Hydrogen in a spherical cavity: Temple and Lehmann bounds

In atomic units, H = −½∇² − 1/r acts in the 3D continuum region r < 10, with ψ = 0 at r = 10. Enclose E, the second level with ℓ = 2. Levels are counted within that sector.

Bounds, including intermediate ones, are rounded outwards (lower ones down, upper ones up). Gaps and percentages come from the printed numbers.

If E < ρ ≤ E₃, the third level, then (H − E)(H − ρ) ≥ 0. That gives Temple's E ≥ ⟨H⟩ − variance/(ρ − ⟨H⟩) whenever ⟨H⟩ < ρ. Removing the wall at r = 10 lowers every level, to the Coulomb level n = 2 + 3 = 5, so E₃ ≥ −1²/(2·5²) = −0.02000. A share 0.27 of the kinetic energy holds −1/r above its level n = 3, −(1/18)/0.27. The other 0.73 sees the empty cavity, whose third level exceeds 0.7592, so E₃ ≥ 0.73·0.7592 − (1/18)/0.27 ≥ 0.3484. The tangent 1/r ≤ (51/32)/r² + 8/51 turns the empty cavity's Bessel order 5/2 into 7/4. That function's third positive zero exceeds 11.263, so E₃ ≥ 11.263²/200 − 8/51 ≥ 0.4774. Rounding down, take ρ = 0.47.

Put r = 10x and write the radial function as r² f(x). On 0 < x < 1,
  Hf = [−x f″ − 6f′ − 20f]/(200x).
The measure is x⁶ dx, and f needs f(1) = 0. The first three basis functions are
  f₁ = 1 − x,  Hf₁ = −(7/100)/x + 1/10
  f₂ = x − x²,  Hf₂ = −(3/100)/x − 3/100 + (1/10)x
  f₃ = x² − x³,  Hf₃ = −7/100 + (1/50)x + (1/10)x²
i, j | ⟨fᵢ, fⱼ⟩ | ⟨fᵢ, Hfⱼ⟩ | ⟨Hfᵢ, Hfⱼ⟩
1, 1 | 1/252 | 1/8400 | 79/1050000
1, 2 | 1/360 | 1/7200 | 2/21875
2, 2 | 1/495 | 1/6300 | 709/6300000
1, 3 | 1/495 | 1/7200 | 37/360000
2, 3 | 1/660 | 7/44000 | 323/2520000
3, 3 | 1/858 | 2/12375 | 293/1980000

The 2×2 secular equation 8400ε² − 2760ε − 11 = 0 has roots −0.0039383 and 0.33251 (rounded up), so E ≤ 0.33251. Lehmann's vector, which maximizes the Temple bound, is near
  f = 2f₁ − f₂ = 2 − 3x + x²,
  Hf = −(11/100)/x + 23/100 − (1/10)x,
with ⟨H⟩ = 11/940 ≈ 0.0117 and variance 0.006908. Subtracting 0.006908/0.4583 ≈ 0.0151 gives E ≥ −0.0034.
The 3×3 secular equation 350000ε³ − 368500ε² + 59125ε + 429 = 0 has roots −0.0069525, 0.20664 and 0.85318 (rounded up), so E ≤ 0.20664. Lehmann's vector is near
  f = 11f₁ − 28f₂ + 16f₃ = 11 − 39x + 44x² − 16x³,
  Hf = (7/100)/x + 41/50 − (62/25)x + (8/5)x²,
with ⟨H⟩ = 18213/86300 ≈ 0.2110 and variance 0.003707. Subtracting 0.003707/0.259 ≈ 0.0143 gives E ≥ 0.1967.

More polynomials close the gap, which is given relative to Δ = E₃ − E ≈ 0.319:
functions | Ritz upper | Temple with Ritz's vector | Lehmann lower | gap/Δ | seconds
2 | 0.34 | −1.04 | −0.01 | 1.1 | 0.002
3 | 0.2067 | 0.1597 | 0.1974 | 0.029 | 0.003
4 | 0.20266 | 0.20129 | 0.20184 | 0.0026 | 0.003
5 | 0.20248 | 0.20175 | 0.20229 | 6.0e-4 | 0.006
7 | 0.20244292 | 0.20244136 | 0.20244236 | 1.8e-6 | 0.008
9 | 0.20244288219 | 0.20244288118 | 0.20244288183 | 1.1e-9 | 0.01

The lower bound that each floor gives, with three functions (the last is min Hψ/ψ for a polynomial with two nodes):
floor | ρ | Lehmann
free atom | −0.02 | no bound
shared kinetic energy | 0.3484 | 0.18515
inverse-square tangent | 0.4774 | 0.19782
local energy | 0.521 | 0.19978
At ρ = 0.47, raising the lower bound from 0.1974 to 0.20244288183 closes 54% of the 3-function gap.

Local-energy bounds on the lowest level at four values of ℓ:
ℓ | lower | upper
0 | −0.50000 | −0.49999
1 | −0.11886 | −0.11885
2 | −0.00710 | −0.00709
3 | 0.08824 | 0.08825
So E lies above the lowest levels of ℓ = 0, 1, 2 and 3.